A ground-state bootstrap for the ladder with Ising legs and Heisenberg rungs in a field

Each cell n ∈ ℤ has two spins ½, with Pauli matrices (Xₙ, Yₙ, Zₙ) and (X′ₙ, Y′ₙ, Z′ₙ), and

H = Σₙ [XₙXₙ₊₁ + X′ₙX′ₙ₊₁ + 2 (XₙX′ₙ + YₙY′ₙ + ZₙZ′ₙ) − 0.5 (Zₙ + Z′ₙ)].

Without a trial state, bound ⟨YₙY′ₙ⟩ and the energy per cell, e, in every translation-invariant ground state.

Bounds are rounded outwards (lower ones down, upper ones up). Widths and percentages come from the printed bounds.

A ground state is stationary and no local operator A can lower its energy, so ⟨[H, A]⟩ = 0 and ⟨A†[H, A]⟩ ≥ 0. For example,

[H, Xₙ] = 2i(−0.5Yₙ + 2YₙZ′ₙ − 2ZₙY′ₙ),
[H, Zₙ] = 2i(2XₙY′ₙ − 2YₙX′ₙ − Xₙ₋₁Yₙ − YₙXₙ₊₁),
[H, X′ₙ] = 2i(−0.5Y′ₙ − 2YₙZ′ₙ + 2ZₙY′ₙ),
[H, Z′ₙ] = 2i(−2XₙY′ₙ + 2YₙX′ₙ − X′ₙ₋₁Y′ₙ − Y′ₙX′ₙ₊₁).

A semidefinite program over locally translation-invariant density matrices on five spins (ordered 1, 1′, 2, …) gives only ⟨YₙY′ₙ⟩ ≥ −1. Each line adds one equation, or the real part of one inequality, rescaled and with its strings translated to the origin. It was picked for its gain and brevity, from up to 12 violated ones tried at that step. Its value at the previous optimum and the program's new bound follow. Any last steps that gained almost nothing are left out.
- A = Y₁X′₁: ⟨4Z₁ − 4Z′₁ + X₁X′₁ − Y₁Y′₁ + 2Z₁X′₁X₂ + 2X₁Z₂X′₂⟩ = 0 (was 1.00), and still ⟨YₙY′ₙ⟩ ≥ −1.
- A = Z₁Y′₁X₂: ⟨2Y₁Y′₁ + 4X′₁X₂ − 4X₁X₂ − Z₁X′₁X₂ + Z₁Y′₁Y₂ − 4Z₁Y′₁Y₂Z′₂ + 4Z₁Y′₁Z₂Y′₂ − 2Z₁Z′₁X₂X′₂ − 2X′₁Z₂Z′₂X₃ + 2X₁Y₂Y′₂X₃⟩ = 0 (was −3.99), and now ⟨YₙY′ₙ⟩ ≥ −0.993.
- A = Y₁ − Y′₁ + 2iX₁Z′₁: ⟨5Z₁ + 5Z′₁ − 32X₁X′₁ + 32Y₁Y′₁ − 32Z₁Z′₁ − 8X′₁X₂ − 4X₁X₂ − 20X′₁X′₂ − 8X₁X′₂⟩ ≥ 32 (was −24.30), and now ⟨YₙY′ₙ⟩ ≥ −0.965.

Starting afresh from ⟨YₙY′ₙ⟩ ≤ 1:
- A = Y₁X′₁: ⟨4Z₁ − 4Z′₁ + X₁X′₁ − Y₁Y′₁ + 2Z₁X′₁X₂ + 2X₁Z₂X′₂⟩ = 0 (was −1.00), and still ⟨YₙY′ₙ⟩ ≤ 1.
- A = Z₁ − iX₁Y′₁ + iY₁X′₁: ⟨5X₁X′₁ + 5Y₁Y′₁ − 4Z₁Z′₁ + X′₁X₂ + 2X₁X₂ + X′₁X′₂ + X₁X′₂⟩ ≤ −4 (was 13.96), and now ⟨YₙY′ₙ⟩ ≤ 0.844.
- A = 2X₁ + iZ₁Y′₁: ⟨4Z₁ + Z′₁ + 16X₁X′₁ − 20Y₁Y′₁ − 20Z₁Z′₁ − 4X₁X₂ − 4X′₁X′₂⟩ ≥ 16 (was −44.22), and now ⟨YₙY′ₙ⟩ ≤ −0.319.
- A = Y₁Z′₁X₂: ⟨2Z₁Z′₁ + 4X′₁X₂ − 4X₁X₂ + X₁Z′₁X₂ − Y₁Z′₁Y₂ − 2Y₁Y′₁X₂X′₂ + 4Y₁Z′₁Y₂Z′₂ − 4Y₁Z′₁Z₂Y′₂ − 2X′₁Y₂Y′₂X₃ + 2X₁Z₂Z′₂X₃⟩ = 0 (was 3.64), and now ⟨YₙY′ₙ⟩ ≤ −0.349.

Starting afresh from e ≤ 4.130:
- A = X′₁ − 2iY′₁Z₂ − iZ′₁Y₂: ⟨5Z₁ + 5Z′₁ − 56X₁X′₁ − 24Y₁Y′₁ − 24Z₁Z′₁ − 36X₁X₂ + 8Y₁Y₂ − 16Z₁Z₂ − 36X′₁X′₂ − 16X′₁X₃⟩ ≥ 0 (was −140.43), and now e ≤ 2.462.
- A = 2X₁ − iY₁Z′₁ + iZ₁Y′₁: ⟨5Z₁ + 5Z′₁ + 32X₁X′₁ − 32Y₁Y′₁ − 32Z₁Z′₁ + 8X′₁X₂ − 8X₁X₂ − 8X′₁X′₂ + 8X₁X′₂⟩ ≥ 32 (was −91.37), and now e ≤ 0.449.
- A = 2Z₁ − iX₁Y′₁ + iY₁X′₁: ⟨8X₁X′₁ + 8Y₁Y′₁ − 8Z₁Z′₁ + 2X′₁X₂ + 5X₁X₂ + X′₁X′₂ + 2X₁X′₂⟩ ≤ −8 (was 6.94), and now e ≤ 0.233.

The state may be averaged over complex conjugation and over the Pauli strings that commute with H, which settles many equations. With the remaining ones that fit the window (for single strings A within it), and the inequalities of all A on k adjacent spins, the bounds are as follows. Widths are those of e, relative to the estimate |e| ≈ 6.25633 from the trial state below.

spins | k | equations | ⟨YₙY′ₙ⟩ | e | width / |e| | time
4 | 1 | 2 | −1 to 0.507 | −6.476 to −0.124 | 102% | 0.07 s
5 | 2 | 13 | −0.963 to −0.900 | −6.313 to −6.194 | 1.9% | 0.6 s
6 | 3 | 80 | −0.963 to −0.908 | −6.313 to −6.195 | 1.9% | 13 s

A matrix-product state of bond dimension 16 has ⟨YₙY′ₙ⟩ = −0.9328 and proves e ≤ −6.25633. On five spins:

conditions | ⟨YₙY′ₙ⟩
equations only | −0.966 to 0.954
equations, k = 1 | −0.966 to 0.434
equations, k = 2 | −0.963 to −0.900
e ≤ −6.25633 only | −0.969 to −0.819
equations, k = 2, e ≤ −6.25633 | −0.939 to −0.900

The interval from commutators, of width 0.063, is 2.4 times narrower than the one from the trial energy, of width 0.150. On five spins positivity alone gives e ≥ −6.313, and commutators add nothing to these digits. Without a trial state, the best bounds are −0.963 ≤ ⟨YₙY′ₙ⟩ ≤ −0.908 and −6.313 ≤ e ≤ −6.195. They come from the first table's row for six spins. The programs' certificates are not printed.